Three bosons on a ring with a lattice of two wells

Three bosons (ħ = m = 1) move in the continuum on a ring of circumference 10, with −5 ≤ x ≤ 5, in the potential v(x) = −cos(πx/2.5). They have the Rydberg-dressed repulsion w(r) = 0.5/[1 + (r/2)⁶] along the chord r = (10/π)|sin(πΔx/10)|. E is the lowest level without flux. What does a flux Φ of half a quantum do?

Bounds, including those on w and one-particle levels, are rounded outwards (lower ones down, upper ones up). Gaps come from the printed numbers.

The lowest one-particle levels are:
Φ | orbital | free wavenumber | energy to first order in v | certified at least
0 | 1 | 0 | 0 + 0 | −0.434
0 | 2, 3 | ±(1/5)π | 0.197 + 0 ± 0.500 | −0.419, 0.493
0 | 4, 5 | ±(2/5)π | 0.790 + 0 ± 0 | 0.686, 1.113
½ | 1, 2 | ±(1/10)π | 0.049 + 0 ± 0 | −0.427, −0.427
Dropping w gives E ≥ −3 × 0.434 = −1.302, and w ≥ w(10/π) ≥ 0.028 for each of three pairs raises that to −1.218.

A preliminary trial state gives E ≤ −0.74. Bazley's inequality w ≥ P[P(w + c)⁻¹P]⁻¹P − c holds for any projection P and shift c > 0. If P keeps the orbital products with energy under the cutoff −0.74 + 3c, all others stay at or above −0.74, and a finite matrix gives the bound. Projected singly, the pairs in the orbitals (1,1,1), even or odd under exchange, would trade means for harmonic means:
pair | number | ⟨w⟩ | 1/⟨1/(w + 0.1)⟩ − 0.1
(1,1) even | 3 | 0.256 | 0.123
First order is about −1.302 + 3 × 0.256 ≈ −0.534. The cutoff −0.44 keeps four states and gives −0.759. The best trial state's main configurations in the first eight orbitals have these uncertified weights.
orbitals | energy | in that matrix's lowest state | in the best trial state
(1,1,1) | −3 × 0.434 = −1.302 | 0.7615 | 0.7616
(1,2,2) | −0.434 − 2 × 0.419 = −1.272 | 0.2385 | 0.2366
(2,2,5) | −2 × 0.419 + 1.113 = 0.275 | left out | 0.0007
(1,3,3) | −0.434 + 2 × 0.493 = 0.552 | left out | 0.0007
(2,3,4) | −0.419 + 0.493 + 0.686 = 0.760 | left out | 0.0003
all others | – | under 0.0005 | 0.0001

Rayleigh–Ritz gives upper bounds, and gaps are relative to w's effect, 0.560.
c | cutoff | states | lower | upper | gap | time
0.1 | −0.44 | 4 | −0.759 | −0.738 | 3.8% | 30 ms
0.5 | 0.76 | 16 | −0.7447 | −0.7409 | 0.68% | 30 ms
1 | 2.26 | 44 | −0.74224 | −0.74173 | 0.091% | 30 ms
2 | 5.26 | 130 | −0.741915 | −0.741828 | 0.016% | 40 ms
5 | 14.26 | 524 | −0.7418551 | −0.7418528 | 0.00041% | 0.14 s
So −0.7418551 ≤ E ≤ −0.7418528. The trial state has ⟨Σw⟩ ≈ 0.549 and largest natural occupations 2.522, 0.475, 0.002, 0.001.

The same method encloses the other state.
state | bound without w | main orbitals and weight | lower | upper | minus E
lowest level at Φ = ½ | −1.281 | degenerate | −0.7248816 | −0.7248791 | [0.0169712, 0.0169760]
The flux raises the ground state by between 0.0169712 and 0.0169760.

Other repulsions give:
w | ground state at Φ = 0 | at Φ = ½ | shift
0.05/[1 + (r/2)⁶] | [−1.23977, −1.23976] | [−1.22373, −1.22372] | [0.01603, 0.01605]
0.125/[1 + (r/2)⁶] | [−1.15577, −1.15576] | [−1.14027, −1.14026] | [0.01549, 0.01551]
0.25/[1 + (r/2)⁶] | [−1.01722, −1.01721] | [−1.00145, −1.00144] | [0.01576, 0.01578]
0.75/[1 + (r/2)⁶] | [−0.46838, −0.46836] | [−0.44978, −0.44976] | [0.01858, 0.01862]